Inner projections for two charged anyons with statistics parameter 1/2 in a trap

Two anyons in a plane gain the phase exp(iπα), α = 1/2, on exchange, and their wavefunction vanishes at contact. They have H = ½(p₁² + p₂² + r₁² + r₂²) + V in oscillator units, with V = 0.3/r at distance r. E is the second level with relative angular momentum α and an unexcited centre of mass.

Bounds are rounded outwards (lower ones down, upper ones up). Gaps come from the printed numbers.

Write the state as f(r) times the free r^(1/2) exp(−r²/4). On f, H = 5/2 + K + V, and means ⟨…⟩ have the weight r² exp(−r²/2). Here Krᵏ = k rᵏ − k(k + 1) rᵏ⁻², so Kr = −2/r + r and Kr² = −6 + 2r². Its levels are 0, 2, 4, 6, … ⟨Krᵏ⟩ = 0 and ⟨r⟩ = μ = 2√(2/π) ≈ 1.595769 give ⟨r⁻¹⟩ = (1/2)μ, ⟨r²⟩ = 3, ⟨r³⟩ = 4μ, ⟨r⁴⟩ = 15 and ⟨r⁵⟩ = 24μ.

Schwarz's inequality gives V ≥ |g⟩⟨g|/⟨g²/V⟩ for any g. Choosing g = (K − ε)f makes this weaker repulsion solvable: it lifts as many of K's levels above ε as the quadratic form G = ⟨fg⟩ + ⟨g²/V⟩ has negative directions. Try f = 1 − (1/3)r², with Kf = 2 − (2/3)r² and 1/V = r/0.3:
⟨f²⟩ = ⟨1 − (2/3)r² + (1/9)r⁴⟩ = 1 − 2 + 5/3 = 2/3
⟨rf²⟩ = ⟨r − (2/3)r³ + (1/9)r⁵⟩ = μ − (8/3)μ + (8/3)μ = μ.
So G ≈ 5.3192(ε − 2)² − 0.66667(ε − 2), negative from 2.000 to 2.125. Hence E − 5/2 ≥ 2.125.

At ε = 2.188, one of two levels must be lifted:
f = 1 + 0.236r − 0.445r²
g = −0.472/r + 0.482 − 0.280368r + 0.08366r²
⟨fg⟩ ≈ ⟨−0.472/r + 0.370608 + 0.043424r − 0.1969968r² + 0.1445075r³ − 0.0372287r⁴⟩ ≈ −0.16372
⟨g²/V⟩ ≈ ⟨0.7426133/r − 1.516693 + 1.656638r − 1.164166r² + 0.5308482r³ − 0.1563706r⁴ + 0.02332999r⁵⟩ ≈ 0.16333.
G ≈ −0.00039 < 0, so E − 5/2 ≥ 2.188. Bazley's projection on 2, 3, 4, 8 and 16 of K's eigenfunctions gives 2.142, 2.165, 2.174, 2.1867 and 2.1919.

Building f from the first n of 1, r, r², …, with Rayleigh–Ritz in the same, encloses E − 5/2. Gaps are relative to V's shift of this level, about 0.197.
n | lower | upper | gap | time
3 | 2.1884 | 2.1971 | 4.4% | 10 ms
4 | 2.19653 | 2.19671 | 0.091% | 10 ms
6 | 2.19669598 | 2.19669635 | 0.00019% | 20 ms
8 | 2.1966963414 | 2.1966963431 | 8.6×10⁻⁷% | 30 ms
So 4.6966963414 ≤ E ≤ 4.6966963431.